Casimir bounds for spins 1 on a truncated tetrahedron with capped hexagons

All 16 sites have spin s = 1. H = Σ J Sᵢ·Sⱼ over 42 bonds:
J = 2 on 1–6, 2–12, 3–4, 7–8, 9–11, 14–16
J = 1 on the path 8–9–…–16, 1–2, 1–3, 1–5, 1–13, 2–3, 2–10, 2–13, 3–5, 3–10, 4–5, 4–8, 4–9, 4–10, 5–6, 5–7, 5–8, 6–7, 6–13, 6–14, 7–14, 7–15, 8–15, 9–15, 10–12, 11–15, 11–16, 12–16, 13–16
Bound E₀, the lowest of its 4.3×10⁷ energies, by splitting H into solvable pieces.

Bounds are rounded outwards (lower ones down, upper ones up). Gaps, the slack and its shares come from the printed numbers.

If H is a sum of pieces, E₀ is at least the sum of their lowest eigenvalues. S(A) sums the spins on the sites A, so S(A)² = Σ s(s+1) + 2Σ Sᵢ·Sⱼ. Two such spins of sizes a and b, coupled to c (written a ⊗ b → c), have S(A)·S(B) = [c(c+1) − a(a+1) − b(b+1)]/2. Images are under the 24 symmetries generated by (2 3)(4 12)(5 13)(7 14)(8 16)(9 11), (1 2)(5 10)(6 12)(7 11)(8 9)(14 16) and (1 4 7)(2 9 14)(3 8 6)(10 15 13)(11 16 12).

Minimizing each bond, E₀ ≥ −36×1×(1 + 1) − 6×2×1×(1 + 1) = −96. That would need S₅·S(1,3,4,6,7,8) = −6×2 = −12, below its minimum −7.

A star is a site with some of its neighbours. A linear program shares the couplings among stars:
  0.5 S₁·S(2,5,6,13) ≥ −0.5×1×(4 + 1) = −2.5 [24 images]
Pairs in several pieces get their full J: 2×0.5 = 1 on 1–2, 1–5; 4×0.5 = 2 on 1–6 (and pairs equivalent by symmetry). So E₀ ≥ −24×2.5 = −60. No weights do better: ⟨Sᵢ·Sⱼ⟩ = −1 on 1–2, 1–5; −2 on 1–6 (and images) obeys all such inequalities at this energy. But it makes S(1,5,6)² = 6 + 2×(−2×1 − 2) = −2, below its minimum 0.

Adding triangles:
  0.5 S(1,2,3)² ≥ 0; likewise S(4,8,9)², S(6,7,14)² and S(11,12,16)²
  0.5 S(1,5,6)² ≥ 0 [12 images]
Pairs in several pieces get their full J: 2×1 = 2 on 1–6 (and pairs equivalent by symmetry). Subtract the squares' s(s+1) terms, 24×2 = 48. So E₀ ≥ −48. Bicliques such as S(1,2)·S(3,13) gain nothing.

S(A)², S(B)² and S(A)·S(B) commute, so mixed pieces are solvable too, bonded or not:
  (101/340) S₁·S(2,3,5,6,13) + (7/170) S(2,3,5,6,13)² is least at 1 ⊗ 3 → 2: (101/340)×(−4) + (7/170)×12 = −59/85 [12 images]
  −(2/85) S(1,2,13)·S(4,5,7) + (3/170) S(1,2,13)² + (1/340) S(4,5,7)² is least at 2 ⊗ 3 → 5: −(2/85)×6 + (3/170)×6 + (1/340)×12 = 0 [24 images]
  −(3/170) S(1,5)·S(2,7,10,14) + (1/170) S(1,5)² + (1/170) S(2,7,10,14)² is least at 2 ⊗ 3 → 5: −(3/170)×6 + (1/170)×6 + (1/170)×12 = 0 [24 images]
  −(1/85) S(1,6)·S(2,7,8,12) + (1/170) S(1,6)² + (1/340) S(2,7,8,12)² is least at 2 ⊗ 4 → 6: −(1/85)×8 + (1/170)×6 + (1/340)×20 = 0 [12 images]
  (21/340) S₁·S(2,3,5,6) + (7/680) S(2,3,5,6)² is least at 1 ⊗ 3 → 2: (21/340)×(−4) + (7/680)×12 = −21/170 [24 images]
  (63/170) S(1,6)·S(5,13) + (189/340) S(1,6)² is least at 1 ⊗ 2 → 1: (63/170)×(−3) + (189/340)×2 = 0 [6 images]
  −(1/170) S₁·S₁₀ ≥ −(1/170)×1×1 = −1/170 [12 images]
Pairs in several pieces get their full J: 2×101/340 + 7/85 + 4×21/340 + 2×3/85 + 2×7/340 + 2×1/85 − 2×1/85 − 2×3/170 = 1 on 1–2; 7/85 + 2×7/340 + 1/170 − 2×1/85 − 2×3/170 − 3×2/85 = 0 on 1–4; 63/170 + 101/340 + 2×7/85 + 21/340 + 2×3/85 + 2×7/340 + 2×1/85 + 2×1/170 − 3/170 − 2/85 = 1 on 1–5; 189/170 + 2×101/340 + 4×21/340 + 2×1/85 + 4×1/170 = 2 on 1–6; 2×1/85 − 2×1/85 = 0 on 1–8; 2×1/85 + 4×1/170 − 2×2/85 = 0 on 1–9; 2×7/85 + 2×7/340 − 1/170 − 6×3/170 − 4×2/85 = 0 on 1–10; 4×1/85 − 2×2/85 = 0 on 1–15; 2×7/85 − 4×3/170 − 4×2/85 = 0 on 5–10 (and pairs equivalent by symmetry). Subtract the squares' s(s+1) terms, (1083/85)×2 = 2166/85. So E₀ ≥ −12×59/85 − 24×21/170 − 12×1/170 − 2166/85 = −3132/85.

Any state's mean energy bounds E₀ from above. A collinear state with 2, 3, 6, 8, 11, 14 down frustrates 16 bonds and gives −6×2 − 20×1 + 16×1 = −16. In a coupled state Sᵢ acts as gᵢS(A) (projection theorem), with g = 1 at first. Joining A to B adds the energy K times the product S(A)·S(B), where K = Σ J gᵢgⱼ over the bonds between them:
  Align S(1,7) to 2: g = 1/2.
  Align S(2,4,11) to 3: g = 1/3.
  Align S(3,9,12) to 3: g = 1/3.
  Align S(6,8) to 2: g = 1/2.
  Align S(13,15) to 2: g = 1/2.
  S₁₄ with S₁₆, 1 ⊗ 1 → 1: product (2 − 2 − 2)/2 = −1, K = 2, energy −2; g scales by 1/2 and 1/2.
  S(13,15) with S(14,16), 2 ⊗ 1 → 1: product (2 − 6 − 2)/2 = −3, K = 4×1×(1/2)×(1/2) = 1, energy −3; g scales by (6 − 3)/2 = 3/2 and −1/2.
  S(2,4,11) with S(3,9,12), 3 ⊗ 3 → 2: product (6 − 12 − 12)/2 = −9, K = 3×1×(1/3)×(1/3) + 3×2×(1/3)×(1/3) = 1, energy −9; g scales by 1/2 and 1/2.
  S₅ with S(13,14,15,16), 1 ⊗ 1 → 2: product (6 − 2 − 2)/2 = 1, K = 0, energy 0; g scales by 1/2 and 1/2.
  S(1,7) with S(6,8), 2 ⊗ 2 → 1: product (2 − 6 − 6)/2 = −5, K = 2×2×(1/2)×(1/2) + 1×(1/2)×(1/2) = 1.25, energy −6.25; g scales by 1/2 and 1/2.
  S(2,3,4,9,11,12) with S₁₀, 2 ⊗ 1 → 1: product (2 − 6 − 2)/2 = −3, K = 6×1×(1/6) = 1, energy −3; g scales by (6 − 3)/2 = 3/2 and −1/2.
  S(1,6,7,8) with S(2,3,4,9,10,11,12), 1 ⊗ 1 → 2: product (6 − 2 − 2)/2 = 1, K = 4×1×(1/4)×(1/4) = 0.25, energy 0.25; g scales by 1/2 and 1/2.
  S(1,2,3,4,6…12) with S(5,13,14,15,16), 2 ⊗ 2 → 0: product (0 − 6 − 6)/2 = −6, K = 6×1×(1/8)×(1/2) + 8×1×(1/8)×(3/8) + 4×1×(−1/8)×(1/8) = 0.6875, energy −4.125.
So E₀ ≤ −2 − 2×3 − 9 − 6.25 + 0.25 − 4.125 = −27.125, with S = 0.

method | certified E₀ | relative gap to −30.692
42 bonds | ≥ −96.000 | 213%
+ 540 stars | ≥ −60.000 | 95.5%
+ 28 triangles | ≥ −48.000 | 56%
+ 42 bicliques | ≥ −48.000 | 56%
114 pieces as above | ≥ −36.848 | 20%
best mixed pieces found on pairs, ≤ 6 connected sites, stars or bicliques (0.2 s) | ≥ −36.679 | 20%
SDP, ⟨O†O⟩ ≥ 0 for O linear in the spins (9 moments, <0.1 s) | ≥ −42.858 | 40%
SDP, O quadratic (357 moments, 0.6 s) | ≥ −32.916 | 7.2%
collinear | ≤ −16.000 | 48%
coupled | ≤ −27.125 | 12%
matrix-product state (80 multiplets kept, S = 1, 3 s) | ≤ −30.692 | 0

Uncertified ⟨Sᵢ·Sⱼ⟩, averaged over images, in the matrix-product state (coupled state in brackets): −0.474 (−0.302) on 1–2, −0.354 (−0.438) on 1–5, −1.377 (−1.083) on 1–6. The last split's slack, −30.692 + 36.848 = 6.156, divides among its pieces by how far their means in that state (from unrounded correlations) exceed their minima:
piece | mean | minimum | share with images
(101/340) S₁·S(2,3,5,6,13) + (7/170) S(2,3,5,6,13)² | −0.536 | −59/85 | 31%
−(2/85) S(1,2,13)·S(4,5,7) + (3/170) S(1,2,13)² + (1/340) S(4,5,7)² | 0.053 | 0 | 21%
(63/170) S(1,6)·S(5,13) + (189/340) S(1,6)² | 0.17 | 0 | 17%
−(3/170) S(1,5)·S(2,7,10,14) + (1/170) S(1,5)² + (1/170) S(2,7,10,14)² | 0.042 | 0 | 16%
(21/340) S₁·S(2,3,5,6) + (7/680) S(2,3,5,6)² | −0.093 | −21/170 | 12%
−(1/85) S(1,6)·S(2,7,8,12) + (1/170) S(1,6)² + (1/340) S(2,7,8,12)² | 0.014 | 0 | 3%
−(1/170) S₁·S₁₀ | 0.0003 | −1/170 | 1%
Rounding makes the shares total 101%.